Ising tree of five spins with a staggered mode

With Pauli matrices X, Y, Z, and no cut-off on the quanta, whose energy is the unit,
H = h + a†a + gV(a + a†), g = 0.2,
h = X₁ + X₂ + X₃ + X₄ + X₅ + 0.25(Z₁Z₂ + Z₂Z₃ + Z₃Z₄ + Z₃Z₅),
V = Z₁ − Z₂ + Z₃ − Z₄ − Z₅.
Enclose the lowest energy E.

Bounds are rounded outwards (lower ones down, upper ones up). Gaps come from the printed numbers.

h has the lowest level −5.063. With |A|² = A†A, dropping |a + gV|² leaves h − 0.04V² ≥ −5.341, where
V² = 5 − 2(Z₁Z₂ − Z₁Z₃ + Z₁Z₄ + Z₁Z₅ + Z₂Z₃ − Z₂Z₄ − Z₂Z₅ + Z₃Z₄ + Z₃Z₅ − Z₄Z₅).
The bound ignores the commutators
C = [h, V] = −2i(Y₁ − Y₂ + Y₃ − Y₄ − Y₅),
D = [V, C] = −4(X₁ + X₂ + X₃ + X₄ + X₅),
C†C = 20 − 8(Y₁Y₂ − Y₁Y₃ + Y₁Y₄ + Y₁Y₅ + Y₂Y₃ − Y₂Y₄ − Y₂Y₅ + Y₃Y₄ + Y₃Y₅ − Y₄Y₅).

Eigenstates have ⟨[H, Va]⟩ = ⟨(C − V)a − gV²⟩ = 0. Adding cg times this and its adjoint turns the square into |a + g(1 − c)V − gcC|², and leaves h − g²[(1 + c²)V² − c(1 − c)D + c²C†C]. Its lowest level, a lower bound on E for any c, is at least −5.260 at c = 0.15, −5.249 at 0.2, −5.246 at 0.25, −5.250 at 0.3 and −5.283 at 0.4 (near the best of eleven values tried, 9 ms in all). For c = 0.25 the operator is
h − 0.0425V² + 0.0075D − 0.0025C†C = −0.2625 + 0.97(X₁ + X₂ + X₃ + X₄ + X₅) + 0.02(Y₁Y₂ − Y₁Y₃ + Y₁Y₄ + Y₁Y₅ + Y₂Y₃ − Y₂Y₄ − Y₂Y₅ + Y₃Y₄ + Y₃Y₅ − Y₄Y₅) + 0.335(Z₁Z₂ + Z₂Z₃ + Z₃Z₄ + Z₃Z₅) − 0.085(Z₁Z₃ − Z₁Z₄ − Z₁Z₅ + Z₂Z₄ + Z₂Z₅ + Z₄Z₅).

The adiabatic bound works with the coordinate q = (a + a†)/2 instead. The zero-point energy of an oscillator of frequency κ gives a†a ≥ (1 − κ²)q² − (1 − κ)/2, and what is left can be minimized at each q. The lowest level of h + 0.4qV is concave in q, so it lies above its chords, and its slope is at most 2 in size. At q = 0, ±0.2, …, ±1.2 it is at least −5.063, −5.088, −5.162, −5.279, −5.435, −5.624, −5.839. With κ = 0.6 the worst piece is −5.063 − 0.125q + 0.64q² − 0.2, at q ≈ 0.098, so E ≥ −5.270. A finer and wider grid gives −5.247 at κ = 0.65, and a coherent state at q = 0 gives E ≤ −5.062.

Ritz gives −5.159 with 1 quantum, −5.1743 with 2 and −5.177171 with 4. From below, E ≥ x if every 32×32 pivot Fₙ = h + n − x − (n + 1)g²VFₙ₊₁⁻¹V is positive, where a completed square shows Fₙ ≥ n/2 for large n. With that and Ritz at 16 quanta, E is in [−5.1772152, −5.1772151] (40 ms). Relative to the shift from h's level (≈ 0.114) the gaps are 144% (square), 60% (commutator) and 61% (adiabatic).

uncertified means | h | V² | D | C†C
lowest level at c = 0 | −5.03 | 7.76 | 19.33 | 12.23
at c = 0.25 | −5.03 | 7.78 | 19.32 | 12.21
Ritz state, with ⟨a†a⟩ ≈ 0.070 | −4.97 | 7.32 | 19.17 | 15.62

As g varies, with the lower bounds on the left:
g | square | commutator (c) | adiabatic (κ) | E | coherent state
0.05 | −5.079 | −5.073 (0.25) | −5.073 (0.98) | [−5.069, −5.068] | −5.062
0.1 | −5.127 | −5.104 (0.25) | −5.104 (0.92) | [−5.088, −5.087] | −5.062
0.15 | −5.212 | −5.158 (0.25) | −5.160 (0.82) | [−5.123, −5.122] | −5.062
0.2 | −5.341 | −5.246 (0.25) | −5.247 (0.65) | [−5.178, −5.177] | −5.062
0.3 | −5.796 | −5.604 (0.25) | −5.643 (0.25) | [−5.424, −5.423] | −5.205
0.4 | −6.722 | −6.530 (0.15) | −6.741 (0.1) | [−6.320, −6.319] | −6.260